Choosing N-representability conditions beyond P, Q and G: 8 electrons in 9 orbitals of the molecule [NH2][Al]([NH2])[NH2]

The molecule AlH₆N₃ (SMILES [NH2][Al]([NH2])[NH2], with its heavy atoms numbered from the left). Bond lengths in Å: N3–H7, N3–H8 1.01. We keep 8 electrons in 9 localized RHF/6-31G orbitals, and freeze the other 32. Filled in the mean field: 1 = σ(N3–H7), 2 = σ(N3–H8), 3 = p(N1), 4 = p(N3). Empty: 5 = p(Al), 6 = s(Al), 7 = σ*(N3–H7), 8 = σ*(N3–H8), 9 = outer p(N3). Outer orbitals lie beyond the valence shells.

H = Σ h_pq E_pq + ½ Σ (pq|rs)(E_pq E_rs − δ_qr E_ps), where E_pq = a_p†a_q + b_p†b_q, and a and b annihilate up and down electrons. Our bounds are for this finite model, defined by these rounded integrals, with h_pq = h_qp, (pq|rs) = (qp|rs) = (rs|pq) and all others zero. Repulsion integrals under 15 were replaced by their mean field. All energies are in millihartree.
h11 = −3782, h22 = −3747, h33 = −1939, h44 = −3326, h55 = −1701, h66 = −1849, h77 = −2706, h88 = −2673, h99 = −2180, h12 = −232, h16 = −43, h17 = −485, h18 = −61, h26 = −41, h27 = −61, h28 = −519, h34 = −14, h35 = 66, h39 = −33, h45 = 431, h49 = 575, h59 = −362, h67 = −83, h68 = −81, h78 = −28
(11|11) = 745, (11|22) = 476, (11|33) = 164, (11|44) = 524, (11|55) = 234, (11|66) = 260, (11|77) = 678, (11|88) = 457, (11|99) = 480, (22|22) = 745, (22|33) = 147, (22|44) = 524, (22|55) = 234, (22|66) = 262, (22|77) = 457, (22|88) = 678, (22|99) = 480, (33|33) = 590, (33|44) = 171, (33|55) = 267, (33|66) = 289, (33|77) = 160, (33|88) = 143, (33|99) = 180, (44|44) = 590, (44|55) = 267, (44|66) = 296, (44|77) = 491, (44|88) = 491, (44|99) = 530, (55|55) = 301, (55|66) = 312, (55|77) = 224, (55|88) = 224, (55|99) = 257, (66|66) = 355, (66|77) = 252, (66|88) = 253, (66|99) = 283, (77|77) = 677, (77|88) = 440, (77|99) = 460, (88|88) = 677, (88|99) = 459, (99|99) = 507
(12|12) = 25, (14|14) = 44, (17|17) = 171, (18|18) = 22, (19|19) = 17, (24|24) = 44, (27|27) = 22, (28|28) = 171, (29|29) = 17, (35|35) = 36, (45|45) = 36, (47|47) = 21, (48|48) = 21, (49|49) = 116, (56|56) = 55, (59|59) = 36, (78|78) = 20, (79|79) = 20, (89|89) = 20
(11|12) = 28, (11|17) = 45, (11|26) = 21, (11|27) = 31, (11|28) = 119, (11|45) = −91, (11|49) = −111, (11|59) = 85, (11|67) = 17, (11|68) = 33, (22|12) = 28, (22|16) = 22, (22|17) = 119, (22|18) = 31, (22|28) = 45, (22|45) = −91, (22|49) = −111, (22|59) = 86, (22|67) = 34, (22|68) = 16, (33|28) = 17, (33|35) = −97, (33|39) = 33, (33|45) = 16, (33|59) = −33, (44|12) = 17, (44|17) = 124, (44|28) = 124, (44|35) = 16, (44|45) = −97, (44|49) = −132, (44|59) = 99, (44|67) = 20, (44|68) = 20, (55|17) = 35, (55|28) = 35, (55|49) = −27, (66|17) = 47, (66|28) = 47, (66|49) = −41, (77|12) = 19, (77|26) = 15, (77|27) = 24, (77|28) = 117, (77|45) = −85, (77|49) = −111, (77|59) = 82, (77|67) = 20, (77|68) = 27, (88|12) = 19, (88|16) = 16, (88|17) = 117, (88|18) = 24, (88|45) = −85, (88|49) = −111, (88|59) = 83, (88|67) = 28, (88|68) = 19, (99|12) = 16, (99|17) = 112, (99|28) = 112, (99|45) = −86, (99|49) = −126, (99|59) = 91, (99|67) = 20, (99|68) = 19
(12|18) = 20, (12|27) = 20, (12|78) = 17, (14|24) = 21, (14|47) = 25, (14|79) = −25, (17|28) = 57, (17|45) = −35, (17|49) = −77, (17|59) = 37, (18|27) = 16, (18|78) = 18, (19|47) = −15, (24|48) = 25, (24|89) = −25, (27|78) = 18, (28|45) = −35, (28|49) = −77, (28|59) = 37, (29|48) = −15, (45|49) = 49, (45|59) = −30, (47|79) = −16, (48|89) = −16, (49|59) = −46

How cheaply can we bound the energy E of the lowest singlet to within 0.5? The variational 2-RDM (two-electron reduced density matrix) lower bound, or bootstrap, is a semidefinite program. Its unknowns are the one- and two-body moments (expectation values), and it minimizes ⟨H⟩ under conditions that the true state meets. The moments that it finds, the minimizer, need not be those of any state. They can be taken real, and averaged over spin rotations and the changes of orbitals' signs that leave H unchanged. We start with the sum rules ⟨N⟩ = 8, ⟨E_pq N⟩ = 8⟨E_pq⟩ and ⟨S²⟩ = 0, and with ⟨O†O⟩ ≥ 0 for every O that removes two electrons (the P condition), adds two (Q) or moves one (G). At each step we try further conditions, going on to larger ones, up to a limit, if none gains much. We shortlist them by their results, and from that list keep the cheapest that meets the target, or else the cheapest that gains at least three quarters as much as the best.

For orbital 1, say, α1 = a1†a1, β1 = b1†b1, α1′ = 1 − α1, n1 = E11, and m1 = 2 − n1. A configuration lists the number of electrons in each orbital. The upper bound comes from a truncated configuration-interaction (CI) trial state, here multireference CISD (up to two electrons moved from 222200000, 202200020 or 022200200), at −15183.87. Its main configurations, with their weights rounded down, are 222200000 96.9%, 202200020 0.68%, 022200200 0.68%, 212100011 0.27%, 122100101 0.27%, 222000002 0.24%. We build several such states with the help of full CI, which is affordable here, and pick one with a small error. Full CI also guides the search, by showing how much is left to gain. Numbers are computed in floating point unless they are called proved. Proved bounds are rounded outwards. Unproved energies and gains can be off by 1 in their last digit, as we round them so that they add up. Working uses the printed numbers, an expectation value given without working uses the unrounded moments, and a 0 may be a small number rounded.

Step 1. P, Q and G give −15188.06, which leaves a gap of 4.19. We show a few of the moments, rounded, in units of 10⁻⁴. We mostly pick ones that differ a lot from the trial state's, or that a test below depends on.
moment | meaning | trial state | minimizer
m1n7 | holes in σ(N3–H7) times electrons in σ*(N3–H7) | 336 | 386
m3n5 | holes in p(N1) times electrons in p(Al) | 42 | 75
m3n8 | holes in p(N1) times electrons in σ*(N3–H8) | 0 | 61
m3n9 | holes in p(N1) times electrons in outer p(N3) | 0 | 28
n7n8 | electrons in σ*(N3–H7) times electrons in σ*(N3–H8) | 18 | 94
E71² | a pair from σ(N3–H7) to σ*(N3–H7) | −1669 | −1796
E81E27 | electrons from σ(N3–H7) to σ*(N3–H8) and from σ*(N3–H7) to σ(N3–H8) | 1 | −26
Against the trial state, the minimizer changes the terms of H that move no electrons by +6.5. Among the others, it saves most on moving a pair from σ(N3–H7) to σ*(N3–H7) (−2.2), then a pair from σ(N3–H8) to σ*(N3–H8) (−2.2), then two electrons from σ(N3–H7) and p(N3) to σ*(N3–H7) and outer p(N3) (−1.1).
With K = n5 + n6 + n7 + n8 + n9 electrons excited, ⟨K(K − 1)⟩/⟨K⟩ would be 1 for double excitations alone. It is 1.04 in the trial state and 1.95 in the minimizer, whose excitations come in larger bunches.

Erdahl's T1 condition is ⟨O†O + OO†⟩ ≥ 0 for any sum O of products of three annihilators. The three-body terms cancel. The negative eigenvalues of the whole T1 matrix, over spin orbitals, add up to −1084 in those units, with most weight on products of the orbitals 147 (5%), 248 (5%), 358 (4%) and 289 (4%).

To find the numbered tests, we scan thousands of simple inequalities at the minimizer, and pick a few that it breaks, favouring short ones with a large estimated gain.

(1) This tests the amplitude for moving two electrons from σ(N3–H7) and σ*(N3–H7) to σ(N3–H8) and σ*(N3–H8) with the T1 operators u = a1b1a7, v = a1a2b8 and w = a1a4b9, writing (u,v) for ⟨u†v + vu†⟩.
(u,u) = ⟨α1β1α7 + α1′β1′α7′⟩ = ⟨α7 + α1′β1′ − α1′α7 − β1′α7⟩ = 109 + 86 − 107 − 86 = 2
(v,v) = ⟨α1α2β8 + α1′α2′β8′⟩ = ⟨β8 + α1′α2′ − α1′β8 − α2′β8⟩ = 109 + 17 − 24 − 87 = 15
(w,w) = ⟨α1α4β9 + α1′α4′β9′⟩ = ⟨β9 + α1′α4′ − α1′β9 − α4′β9⟩ = 70 + 19 − 20 − 43 = 26
(u,v) = ⟨−a2†b8†b1a7⟩ = 14
(u,w) = ⟨−a4†b9†b1a7⟩ = −9
(v,w) = ⟨a4†b9†b8a2⟩ = 10
For O = 2u − v + w, (O,O) = 4(2) + 15 + 26 − 4(14) + 4(−9) − 2(10) = −63, which is impossible. The trial state gives 28.6. Mixing in 63/91.6 ≈ 69% of the trial state would repair it, so alone it can close at most that much of the gap.

(2) X = β5 + β9 − α3′ takes integer values, so X(X − 1) ≥ 0.
⟨½X(X − 1)⟩ = ⟨α3′ − α3′β5 − α3′β9 + β5β9⟩ = 19 − 19 − 8 + 4 = −4, which is impossible. The trial state gives 0.3.

Braces limit O to some orbitals. Three sets in braces give the orbitals for each of O's three factors. We can ask that a few orbitals have a positive reduced density matrix, with only the electron numbers and spins that the other orbitals can complete. Its higher moments are new unknowns, shared with any other condition on those orbitals.
A condition's cost is its number of Lagrange multipliers: one for an equation or inequality, and r(r + 1)/2 for each spin block with r rows, which makes 10044 for P, Q and G. Its least eigenvalue is that of its matrix at the current minimizer, in the moments' units, with a row for each distinct product of operators. Its gain is the rise in the bound when we add it and solve again. A density matrix has a row for each allowed state. Higher moments are chosen to make the least eigenvalue as large as possible, even where kept conditions share them.
To search for good orbitals for a type of condition, we estimate the gains of many choices, solve with up to three of the most promising, and list the best. Other candidates may just take the orbitals of a numbered test. In all we solve with 9 conditions, and list 7.
condition | cost | least eigenvalue | gain
(1) alone | 1 | – | 0.13
(2) alone | 1 | – | 0.02
density matrix of {3,5,9} | 105 | −0.57 | 0.10
T1 on {1}{1,2,4}{7,8,9} | 141 | −13 | 0.20
T1 on {1,2,7,8} | 220 | −16 | 0.78
T1 on {1,2}{7,8,9}{1,2,4,8} | 686 | −20 | 0.85
density matrices of {1,2,7,8} and {3,4,5,9} | 1890 | −0.65 | 1.65
We keep the density matrices of {1,2,7,8} and {3,4,5,9}, and the gap falls to 2.54.

Step 2. The unit is now 10⁻⁵.
moment | meaning | trial state | minimizer
m2m3 | holes in σ(N3–H8) times holes in p(N1) | 3 | 526
m3n7 | holes in p(N1) times electrons in σ*(N3–H7) | 3 | 539
m4n9 | holes in p(N3) times electrons in outer p(N3) | 1935 | 2264
n5n7 | electrons in p(Al) times electrons in σ*(N3–H7) | 127 | 792
E82² | a pair from σ(N3–H8) to σ*(N3–H8) | −16719 | −17502
⟨K(K − 1)⟩/⟨K⟩ is 1.67, against 1.04 in the trial state.

T2 is like T1, but for products of a creator followed by two annihilators. The negative eigenvalues of T1 add up to −7438, led by 378 (7%), 249 (4%), 149 (4%) and 248 (4%). Those of T2 add up to −34479, led by 2†37 (2%), 1†37 (2%), 3†12 (2%) and 4†28 (2%).

(3) This tests the amplitude for moving an electron from σ(N3–H7) to σ(N3–H8) with the T1 operators u = b1a4a9, v = b2a4a9 and w = a2a4b9.
(u,u) = ⟨β1α4α9 + β1′α4′α9′⟩ = ⟨α9 + β1′α4′ − β1′α9 − α4′α9⟩ = 689 + 257 − 201 − 686 = 59
(v,v) = ⟨β2α4α9 + β2′α4′α9′⟩ = ⟨α9 + β2′α4′ − β2′α9 − α4′α9⟩ = 689 + 258 − 206 − 686 = 55
(w,w) = ⟨α2α4β9 + α2′α4′β9′⟩ = ⟨β9 + α2′α4′ − α2′β9 − α4′β9⟩ = 689 + 217 − 206 − 446 = 254
(u,v) = ⟨−b2†b1α4′ + b2†b1α9⟩ = −84 + (−31) = −115
(u,w) = ⟨−a2†b9†b1a9⟩ = 24
(v,w) = ⟨−a2†b9†b2a9⟩ = 55
For O = 4u + 4v − w, (O,O) = 16(59) + 16(55) + 254 + 32(−115) − 8(24) − 8(55) = −2234, which is impossible. The trial state gives 1959.

(4) X = α1′ + α2′ − β3′ takes integer values, so X(X − 1) ≥ 0.
⟨½X(X − 1)⟩ = ⟨β3′ + α1′α2′ − α1′β3′ − α2′β3′⟩ = 157 + 18 − 112 − 133 = −70, which is impossible. The trial state gives 126.

Doublet or quartet limits O to that spin.
We solve with 15 conditions, and list 11.
condition | cost | least eigenvalue | gain
T1 on {4}{9}{1,2} | 13 | −104 | 0.03
density matrix of {1,2,3} | 105 | −4.5 | 0.02
(4) for every choice of orbitals | 252 | – | 0.01
density matrices of {1,2,3}, {2,3,7} and {2,3,8} | 315 | −6.7 | 0.03
density matrices of {1,2,3}, {2,3,7}, {2,3,8} and {2,8,9} | 420 | −6.7 | 0.04
T1 on {1,2}{7,8,9}{1,2,4,8} | 686 | −115 | 0.26
T1 on {1,2}{7,8,9}{1,2,4,9} | 686 | −115 | 0.34
T2 on {3,4,7,8,9}†{7,8}{1,2,4} | 2295 | −88 | 0.29
T1 on {1,2,4,7,8,9} | 2695 | −129 | 0.56
T1 on {7,8,9}{1,2,4,5,7}{1,2,4,5,7,8} | 4151 | −175 | 0.96
quartet T2 on {1,2,4,5,9}†{1,4,5,8,9}{2,4,5,7,8,9} | 5050 | −152 | 0.69
We keep T1 on {7,8,9}{1,2,4,5,7}{1,2,4,5,7,8}, and the gap falls to 1.58.

Step 3.
moment | meaning | trial state | minimizer
m2m3 | holes in σ(N3–H8) times holes in p(N1) | 3 | 472
m3n5 | holes in p(N1) times electrons in p(Al) | 422 | 565
m3n6 | holes in p(N1) times electrons in s(Al) | 1 | 78
m3n7 | holes in p(N1) times electrons in σ*(N3–H7) | 3 | 530
E71E82 | electrons from σ(N3–H7) to σ*(N3–H7) and from σ(N3–H8) to σ*(N3–H8) | −6062 | −6768
⟨K(K − 1)⟩/⟨K⟩ is 1.43, against 1.04 in the trial state.

The negative eigenvalues of T1 add up to −2950, led by 378 (18%), 377 (8%), 125 (5%) and 356 (4%). Those of T2 add up to −15104, led by 1†37 (6%), 2†37 (5%), 3†12 (5%) and 2†38 (3%).

(5) X = α5 + α6 − α3′ takes integer values, so X(X − 1) ≥ 0.
⟨½X(X − 1)⟩ = ⟨α3′ − α3′α5 − α3′α6 + α5α6⟩ = 148 − 146 − 20 + 5 = −13, which is impossible. The trial state gives 0.5.

T2′ extends T2 by letting each of its two squares add its own single annihilators, on any of the same orbitals, to O.
We solve with 15 conditions, and list 12.
condition | cost | least eigenvalue | gain
(5) for every choice of orbitals | 84 | – | 0.05
doublet T2 on {2,3,7,8}†{3}{1,2,7} | 300 | −119 | 0.04
density matrices of {1,2,3}, {2,3,7}, {2,3,8} and {3,5,6} | 420 | −6.8 | 0.09
T1 on {3,5}{3,6,7}{4,6,9} | 587 | −16 | 0.06
quartet T2 on {1,2,4,5,9}†{1,4,5,8,9}{2,4,5,7,8,9} | 5050 | −29 | 0.15
T1 on {1,2,4,5,7,8,9} | 6958 | −53 | 0.25
T1 on {1,2,6,7}{1,3,4,5,7}{2,3,4,5,6,7,8} | 10917 | −109 | 0.09
doublet T2 on {1,2,3,4,5,7,8}†{1,2,7,8}{2,3,7,8} | 13041 | −127 | 0.05
T2′ on {1,2,3,4,5,7,8}†{2,3,8}{1,2,7,8} | 13951 | −126 | 0.05
quartet T2 on {1,2,3,5,8,9}†{1,3,4,5,7,8,9}{2,3,4,5,7,8,9} | 14196 | −88 | 0.16
doublet T2 on {1,2,3,4,5,6,7,8,9}†{1,2,4,8}{1,2,7,8} | 21528 | −130 | 0.12
all of T1 | 32490 | −123 | 0.39
We keep all of T1, and the gap falls to 1.19.

Step 4. The unit is now 10⁻⁴.
moment | meaning | trial state | minimizer
m4 | holes in p(N3) | 190 | 205
n5 | electrons in p(Al) | 81 | 95
n5n7 | electrons in p(Al) times electrons in σ*(N3–H7) | 13 | 32
E94² | a pair from p(N3) to outer p(N3) | −1000 | −1046
E71E82 | electrons from σ(N3–H7) to σ*(N3–H7) and from σ(N3–H8) to σ*(N3–H8) | −606 | −690
Against the trial state, the minimizer changes the terms of H that move no electrons by +2.77. Among the others, it saves most on moving two electrons from σ(N3–H7) and σ(N3–H8) to σ*(N3–H7) and σ*(N3–H8) (−0.98), then a pair from p(N3) to outer p(N3) (−0.53), then two electrons from σ(N3–H7) and p(N3) to σ*(N3–H7) and outer p(N3) (−0.38).

The whole T1 matrix has hardly any negative part. The negative eigenvalues of T2 add up to −210, led by 7†17 (4%), 8†28 (3%), 2†28 (3%) and 1†17 (3%).

condition | cost | least eigenvalue | gain
density matrices of {1,2,3}, {1,3,5}, {2,3,5} and {3,5,7} | 420 | −0.16 | 0.01
T1 on {1,2,4,5,7,8,9} | 6958 | 0.01 | 0.00
doublet T2 on {1,2,7,8,9}†{4,7,8}{1,2,4,5,9} | 10585 | −1.1 | 0.03
quartet T2 on {1,2,4,6,7,8}†{1,3,4,5,6,7,8,9}{2,3,4,5,6,7,8,9} | 23436 | −2.3 | 0.10
T2′ on {1,2,4,5,7,8,9} | 74781 | −7.4 | 0.61
The last addition has cut the gain of T1 on {1,2,4,5,7,8,9} from 0.25 to 0.00. We keep T2′ on {1,2,4,5,7,8,9}, and the gap falls to 0.58.

We stop here, as the bound is within 0.3 of the exact energy.

These four additions cost 113312, and fall short of the target. Leaving out each addition in turn would lose 0.03, 0.00, 0.06 and 0.61. For comparison, P, Q and G would leave 1.42 with all of T1 at a cost of 32490, or 0.43 with all of T2′ at a cost of 332028.

For the conditions that we kept, the Lagrange multipliers write H as a constant plus terms with nonnegative expectation values (a sum-of-squares certificate, too long to print). Rounding them and the trial state, checking in exact arithmetic and rounding the result outwards proves −15184.45 ≤ E ≤ −15183.86.
Evaluating the certificate in the trial state shows where the remaining gap is, rounded so as to add up: 0.01 in P, 0.01 in Q, 0.21 in G, 0.05 in the density matrices of {1,2,7,8} and {3,4,5,9}, 0.04 in all of T1 and 0.26 in T2′ on {1,2,4,5,7,8,9}. The other condition has under 0.01. Full CI gives −15184.17, so 0.30 of the gap is the trial state's own error.